A band-filling lower bound for the Kondo lattice model on the tetragonal lattice of chains at n = 1

Spin-½ electrons move on an infinite three-dimensional lattice. Each site i also has a localized spin ½, labelled i′. The bond vectors, in the lattice basis, are of two types:
  α (chains): (1,0,0), with t = 1
  β (between chains): (0,1,0), (0,0,1), with t = 0.3
Each site has six bonds.

  H = −Σ_bonds t T_ij + Σ_sites J_K S_i·S_i′,

with T_ij = Σ_σ (c†_iσ c_jσ + h.c.), n_i = n_i↑ + n_i↓ and S_i the spin at i. Here J_K = 6. There is n = 1 electron per site, and e is the ground-state energy per site. How well does Pauli's principle for composite fermions bound e?

Bounds are rounded outwards (lower ones down, upper ones up). Gaps and percentages come from the printed numbers.

All sites are equivalent, so a ground state averaged over lattice symmetries and spin rotations has ⟨n_iσ⟩ = 1/2. Let F_i = (S_i′·σ)c_i, with σ the Pauli matrices, and y = S_i·S_i′. Summed over spin, c†F = 2y and F†F = (3/4)n_i − 2y. The mean anticommutators are 1 for c and 3/4 − 2⟨y⟩ for F, with no cross term, and ⟨y⟩ ≥ −3/4 makes the latter at most 9/4. For any μ and λ, H − (μ − 3λ/4)N is a quadratic form in (c, F), and each level ε of the hopping matrix gives it the block [[ε − μ, 1.5 + λ/2], [1.5 + λ/2, λ]]. Since 0 ≤ A†A ≤ {A, A†} for any sum A of these operators, the matching block of occupations lies between 0 and diag(1, 9/4). Its least energy f is the sum of the negative eigenvalues of that diagonal matrix times the form's block. They solve E² − τE + D = 0, with τ the product's trace and D its determinant. With both spins,
  e ≥ μ − 0.75λ + 2 avg f(ε),
where avg is the mean over the levels.

The band is ε = −2 cos k₁ − 0.6 cos k₂ − 0.6 cos k₃. Let w sum the products of t over the walks of j steps from the origin to each site. By j:
    1: 1 on (−1,0,0), (1,0,0); 0.3 on (0,−1,0), (0,0,−1), (0,0,1), (0,1,0). Σw² = 2.36.
    2: 2.36 on (0,0,0); 1 on (−2,0,0), (2,0,0); 0.6 on (−1,−1,0), (−1,0,−1), (−1,0,1), (−1,1,0), (1,−1,0), (1,0,−1), (1,0,1), (1,1,0); 0.18 on (0,−1,−1), (0,−1,1), (0,1,−1), (0,1,1); 0.09 on (0,−2,0), (0,0,−2), (0,0,2), (0,2,0). Σw² = 10.6116.
    3: 4.08 on (−1,0,0), (1,0,0); 2.043 on 4 sites; 1 on (−3,0,0), (3,0,0); 0.9 on 8 sites; 0.54 on 8 sites; 0.27 on 8 sites; 0.081 on 8 sites; 0.027 on 4 sites. Σw² = 61.4396.
    4: 10.6116 on (0,0,0); 6.16 on (−2,0,0), (2,0,0); 4.572 on 8 sites; 2.3544 on 4 sites; 1.2096 on 4 sites; 1.2 on 8 sites; 1.08 on 8 sites; 1 on (−4,0,0), (4,0,0); 0.54 on 8 sites; 0.324 on 16 sites; 0.108 on 8 sites; 0.0486 on 4 sites; 0.0324 on 8 sites; 0.0081 on 4 sites. Σw² ≈ 410.72.
    5: 22.258 on (−1,0,0), (1,0,0); 14.103 on 4 sites; 8.6 on (−3,0,0), (3,0,0); 8.43 on 8 sites; 6.372 on 8 sites; 3.348 on 8 sites; 1.8 on 8 sites; 1.7415 on 8 sites; 1.5 on 8 sites; 1 on (−5,0,0), (5,0,0); 0.9 on 8 sites; 0.81 on 16 sites; 0.60075 on 4 sites; 0.27 on 8 sites; 0.243 on 8 sites; 0.162 on 16 sites; 0.0405 on 8 sites; 0.0243 on 8 sites; 0.01215 on 8 sites; 0.00243 on 4 sites. Σw² ≈ 3007.4.
The moment M_j = avg ε^j is (−1)^j w at the start, and M_2j = Σw². So M_2 = 2.36, M_4 = 10.6116, M_6 = 61.4396 and M_8 ≈ 410.72, and odd ones vanish. Numbers marked ≈ are rounded from exact fractions, which the later steps use.

A site's |t| add up to 3.2, so x = ε/3.2 lies in [−1, 1], and any polynomial p(x) ≤ f there gives a bound. It suffices that p ≤ 0, p ≤ τ and p² − τp + D ≥ 0, which exact root isolation confirms. The mean of x^j is M_j/3.2^j, shown rounded where it is long.
  μ = −1.6, λ = 0.7: τ = ε + 3.175, D = 1.575ε − 5.180625, p = −0.445x² + 1.593x − 1.19, and −2.125 + 2(−1.19 − 0.445 × 59/256) gives e ≥ −4.7102.
  μ = −1.6, λ = 0.7: τ = ε + 3.175, D = 1.575ε − 5.180625, p = 0.031x⁴ + 0.001x³ − 0.459x² + 1.593x − 1.188, and −2.125 + 2(−1.188 − 0.459 × 59/256 + 0.031 × 0.10120) gives e ≥ −4.7063.
For the last, with each entry rounded from its exact value:
ε | τ | D | roots | f | p
−3.2 | −0.025 | −10.221 | −3.209, 3.184 | −3.209 | −3.210
−2.4 | 0.775 | −8.961 | −2.631, 3.406 | −2.631 | −2.632
−1.6 | 1.575 | −7.701 | −2.097, 3.672 | −2.097 | −2.097
−0.8 | 2.375 | −6.441 | −1.614, 3.989 | −1.614 | −1.615
0 | 3.175 | −5.181 | −1.188, 4.363 | −1.188 | −1.188
0.8 | 3.975 | −3.921 | −0.818, 4.793 | −0.818 | −0.818
1.6 | 4.775 | −2.661 | −0.504, 5.279 | −0.504 | −0.504
2.4 | 5.575 | −1.401 | −0.241, 5.816 | −0.241 | −0.241
3.2 | 6.375 | −0.141 | −0.022, 6.397 | −0.022 | −0.022

Upper bounds come from trial states. Uncorrelated sites, filled at random so as to minimize just the on-site terms, have energy −4.5. A Fermi sea among frozen local spins (hardly any net spin) gives e ≤ −2.0890. Separate rods holding 1/2 of the bonds, in matrix-product states of bond dimension 50, give e ≤ −4.6173. A gap is the distance from a lower bound to −4.6173, relative to the energy −4.5 + 4.6173 = 0.1173 gained over the uncorrelated sites.

Higher degrees use longer walks:
highest degree allowed | μ | λ | lower bound | gap | seconds
2 | −1.6 | 0.7 | −4.7102 | 79% | 0.2
4 | −1.6 | 0.7 | −4.7063 | 76% | 0.1
6 | −1.6 | 0.7 | −4.7063 | 76% | 0.1
8 | −1.72 | 0.79 | −4.7038 | 74% | 0.1
12 | −1.71 | 0.78 | −4.7028 | 73% | 0.2
16 | −1.73 | 0.79 | −4.7027 | 73% | 0.3
24 | −1.73 | 0.79 | −4.7025 | 73% | 0.5

Bounding the two parts of H separately gives −1.3393 for the free band (at degree 24) and −4.5 for the on-site term, or −5.8393 together, a gap of 1042%. The table's last row closes 93% of that. With λ = 0, which leaves out the identity for F†F, degree 24 gives −4.7495 in place of −4.7025.

Anderson's bound instead spreads one cell of H over equivalent terms of an operator h on the sites 010 100 110 210, numbered from 1, and takes its lowest level over all particle numbers. Sites are named by position, so 100 is the site at (1,0,0). The best weights round to
  h = −(T_13 + T_34)/2 − 0.6 T_23 + 0.02(S_1·S_1′ + S_4·S_4′)/2 + 0.03 S_2·S_2′ + 5.95 S_3·S_3′.
With 0, 1, 2, … electrons the lowest levels are about 0.00, −4.65, −4.680, −4.691, −4.698, −4.691, −4.680, −4.65, 0.00. The proved minimum gives e ≥ −4.6977.
Below, J_K varies, and new upper bounds are from mean-field states or uncorrelated sites.
J_K | separate parts | degree 24 | cluster | upper bound
1.5 | −2.4643 | −1.7897 | −2.0273 | −1.4113
3 | −3.5893 | −2.6487 | −2.6888 | −2.2500
6 | −5.8393 | −4.7025 | −4.6977 | −4.6173
12 | −10.3393 | −9.0965 | −9.0963 | −9.0000
24 | −19.3393 | −18.0462 | −18.0479 | −18.0000
The cluster beats the degree-24 bound at J_K = 6 and 12.

Result: −4.6977 ≤ e ≤ −4.6173, a gap of 69%. The lower bound comes from the cluster, as worked above.